The lowest ¹P° level of Be²⁺, with all forces screened at κ = 0.4

Two electrons move in continuous space around a fixed nucleus of charge 4. In atomic units,
H = p₁²/2 + p₂²/2 − 4exp(−0.4r₁)/r₁ − 4exp(−0.4r₂)/r₂ + exp(−0.4r₁₂)/r₁₂.
The ¹P° sector has L = 1, odd parity and symmetry in the positions of 1 and 2. Its continuum starts at E∞, the screened 1s energy of Be³⁺. Enclose its lowest level E₁, relative to the binding energy B₁ = E∞ − E₁, taking the bound on E₂ from a homotopy.

Bounds and the final range are rounded outwards (lower ends down, upper ends up), but Ritz values along the path to the nearest. Gaps, shortfalls and margins come from the printed numbers, unless stated otherwise.

The start. Dropping exp(−0.4r₁₂)/r₁₂ leaves H(0), two electrons in −4exp(−0.4r)/r. Counting nodes in interval arithmetic gives −6.5129285 ≤ E∞ ≤ −6.5129284. Every other orbital lies above −0.80, and twice that exceeds E∞, so below E∞ one electron stays in 1s. Screening raises a level by between 0 and 1.6:
orbital | Coulomb | screened ≥ | Coulomb + 1.6
2p | −2.00000 | −0.74456 | −0.40000
3p | −0.88889 | −0.02544 | 0.71111
There is no 4p level below −0.008.
Adding E∞, the lowest ¹P° levels of H(0) are at least −7.2575 (1s2p), −6.5384 (1s3p) and −6.5210 (all the rest).

The homotopy. H(t) = H(0) + t exp(−0.4r₁₂)/r₁₂ increases with t, so a lower bound on a level holds for all later t. Each step picks a t at which level j is still under the known bound ρ on level j + 1, and bounds level j by Temple's inequality, Eⱼ ≥ ⟨H⟩ − σ²/(ρ − ⟨H⟩), for a function of 120 terms with variance σ². It starts from H(0)'s level 3, and rounds each bound down:
t | known | ⟨H(t)⟩ | σ² | new
0.205 | E₃ ≥ −6.521 | −6.52344 | 5.02e-6 | E₂ ≥ −6.5255
So the index falls from 3 to 2.

The lowest Ritz values along the path, in the homotopy's space of 120 terms, with – for those above E∞:
t | E₁ | E₂
0 | −7.2575 | −6.5384
0.25 | −7.1059 | −6.5208
0.5 | −6.9729 | –
0.75 | −6.8577 | –
1 | −6.7596 | –

Temple and Lehmann. Take the bound on E₂ as ρ = −6.5255. No level lies between E₁ and ρ, so (H − E₁)(H + 6.5255) ≥ 0. Any ψ with ⟨H⟩ < −6.5255 and variance σ² then gives E₁ ≥ ⟨H⟩ − σ²/(−6.5255 − ⟨H⟩). Temple's bound uses the lowest Rayleigh–Ritz function, and Lehmann's the function that maximizes the right-hand side, among
ψ = [w₂P(Ω) + w₁P(Ω − 2)] exp(−4r₁ − 2r₂) + w₂P(Ω − 2) exp(−6r₁ − 6r₂) + (1 ↔ 2),
where wⱼ = xⱼ + iyⱼ, and each P(n) is any polynomial of degree n in r₁, r₂, r₁₂ (absent for n < 0). The table gives the Ritz upper bound, that function's variance, the two lower bounds, and the gap from Lehmann to Ritz.
Ω | terms | Ritz | σ² | Temple | Lehmann | gap/B₁ | seconds
0 | 1 | −6.52 | 0.804 | – | – | – | 0.04
1 | 4 | −6.716 | 0.165 | −7.59 | −7.36 | 2.6 | 0.06
2 | 12 | −6.752 | 0.0561 | −7.00 | −6.813 | 0.25 | 0.2
3 | 28 | −6.7583 | 0.0143 | −6.820 | −6.7669 | 0.035 | 0.4
4 | 55 | −6.7594 | 0.00311 | −6.773 | −6.7607 | 0.0053 | 0.7
5 | 96 | −6.75960 | 5.92e-4 | −6.7622 | −6.75977 | 6.9e-4 | 2
6 | 154 | −6.759629 | 1.07e-4 | −6.76009 | −6.759650 | 8.5e-5 | 4
Up to Ω = 0 the Ritz value exceeds −6.5255, so no lower bound is given. At Ω = 2, by the unrounded values, Lehmann gives up about 0.0042 in ⟨H⟩ to cut σ² from 0.0561 to 0.0144. Interval arithmetic certifies −6.759650 ≤ E₁ ≤ −6.759629, and the upper bound gives the scale B₁ ≈ 0.2467.

A certificate of 8 terms:
ψ = (1 + 0.49r₂ + 0.4r₁₂ − 0.22r₁r₂ + 0.24r₁r₁₂ − 0.19r₁₂² + 0.21r₂³ + 0.031r₁₂³) w₂ exp(−4r₁ − 2r₂) + (1 ↔ 2)
has ⟨H⟩ ≈ −6.7570 and σ² ≈ 0.00784. Subtracting 0.00784/0.2315 gives E₁ ≥ −6.791, which is 0.13 B₁ short of the upper bound. Refitting without each term in turn, with unrounded coefficients, multiplies the shortfall by 24, 4.0, 4.3, 2.0, 2.1, 2.4, 11, 1.6.

Uncertified moments of three trial functions for E₁, where a cusp is the mean logarithmic slope of ψ at contact:
function | Ritz, Ω = 2 | Lehmann, Ω = 2 | Ritz, Ω = 6
⟨r₁⟩ = ⟨r₂⟩ | 1.132 | 1.082 | 1.210
⟨r₁₂⟩ | 1.921 | 1.822 | 2.074
⟨1/r₁₂⟩ | 0.6657 | 0.6960 | 0.6363
cusp in r₁ (Kato's value: −4) | −4.002 | −3.997 | −4.000

What the starting level buys:
start at t = 0 | steps in t | E₂ ≥ | margin over E₁'s upper bound, in B₁
E₂ ≥ −6.5384 | none | −6.5384 | 0.90
E₃ ≥ −6.521 | 0.205 | −6.5255 | 0.95

What follows. One unit of energy is about 27.211 eV, and the approximate values come from the lower ends. The last 2 columns show how far each lower bound falls short of the best upper one, divided by that level's scale.
k | Bₖ | ≈ Bₖ in eV | H(0) | Lehmann
1 | 0.246700 to 0.246722 | 6.71 | 2.0 | 8.5e-5
Any second ¹P° level is bound by at most 0.013.